Frustrating spins 1 on a hexagonal bipyramid

All 8 sites have spin s = 1. H = Σ J Sᵢ·Sⱼ over 18 bonds:
J = 1 on 1–7, 1–8, 2–7, 2–8, 3–7, 3–8, 4–7, 4–8, 5–7, 5–8, 6–7, 6–8
J = −1 on 1–2, 2–3, 4–5, 5–6
J = x on 1–6, 3–4
As x rises from 0, bound the first point x* at which the ground state's total spin changes.

Bounds are rounded outwards (lower ones down, upper ones up), and the intercepts and slopes of the states' lines are rounded up. Percentages come from the printed bounds.

Write H = A + xB. For x ≤ 0, Lieb–Mattis applies to the sublattices {1…6} and {7,8}, of spins 6×1 = 6 and 2×1 = 2, so S = 4. Let E be the lowest energy with S = 4, and F that of the other 8 sectors. Certified diagonalization (<0.1 s) gives, at x = 0:
S | multiplets | energy ≥ | slope ⟨B⟩ ≤
0 | 91 | −10.001 | −1.999
1 | 232 | −12.001 | −1.333
2 | 280 | −14.001 | −0.444
3 | 238 | −16.001 | 0.667
4 | 154 | −18.001 | 2.001
5 | 76 | −13.001 | 2.001
6 | 28 | −7.001 | 2.001
7 | 7 | −0.001 | 2.001
The one sector left out has energy ≥ 7.999.

Split B into solvable pieces:
  S₁·S₆ ≥ −1×(1 + 1) = −2; likewise S₃·S₄
So B ≥ −2×2 = −4. By Weyl, F ≥ −16.001 − 4x while E's state at x = 0 gives E ≤ −17.999 + 2.001x, so x* ≥ 1.998/6.001 ≥ 0.332.

E and F are concave, so they lie above their chords and below their states' lines ⟨A⟩ + x⟨B⟩. The spin holds while one of E's lines is under F's chords, and has changed once one of F's lines is under E's chords. A coarse scan first finds the spin changed at x = 1.5, so start there.
x = 1.5: E ≥ −15.001 with line −17.999 + 2.001x, and F ≥ −15.64 (S = 2) with line −13.233 − 1.603x.
  −17.999 + 2.001x minus F's chord is −1.998 at 0 and 0.6425 at 1.5, so x* ≥ 1.5×1.998/2.6405 ≥ 1.13.
  −13.233 − 1.603x minus E's chord is 4.768 at 0 and −0.6365 at 1.5, so x* ≤ 1.5×4.768/5.4045 ≤ 1.33.
x = 1.2: E ≥ −15.601 with line −17.999 + 2.001x, and F ≥ −15.512 (S = 3) with line −15.788 + 0.232x.
  [0, 1.2] is safe: at worst, at 1.2, −15.597 < −15.512.
  −17.999 + 2.001x minus F's chord is −0.0858 at 1.2 and 0.6425 at 1.5, so x* ≥ 1.2 + 0.3×0.0858/0.7283 ≥ 1.235.
  −15.788 + 0.232x minus E's chord is 0.0914 at 1.2 and −0.439 at 1.5, so x* ≤ 1.2 + 0.3×0.0914/0.5304 ≤ 1.252.
x = 1.26: E ≥ −15.4801 with line −17.9999 + 2.0001x, and F ≥ −15.4978 (S = 3) with line −15.7755 + 0.2205x.
  −17.9999 + 2.0001x minus F's chord is −0.08778 at 1.2 and 0.018026 at 1.26, so x* ≥ 1.2 + 0.06×0.08778/0.105806 ≥ 1.2497.
  −15.7755 + 0.2205x minus E's chord is 0.0901 at 1.2 and −0.01757 at 1.26, so x* ≤ 1.2 + 0.06×0.0901/0.10767 ≤ 1.2503.

So 1.2497 ≤ x* ≤ 1.2503. The width is 0.048% of the lower end, and Weyl's bound reached 27% of that end. To first order in x, S = 3 would cross at (−16.001 + 18.001)/(2.001 − 0.667) ≈ 1.50. Classical spins start to cant near 1.25. Further diagonalization finds a ground state with S = 3 at x = 1.26; S = 2 at x = 1.5 and 2; S = 0 at x = 3, 5 and 10.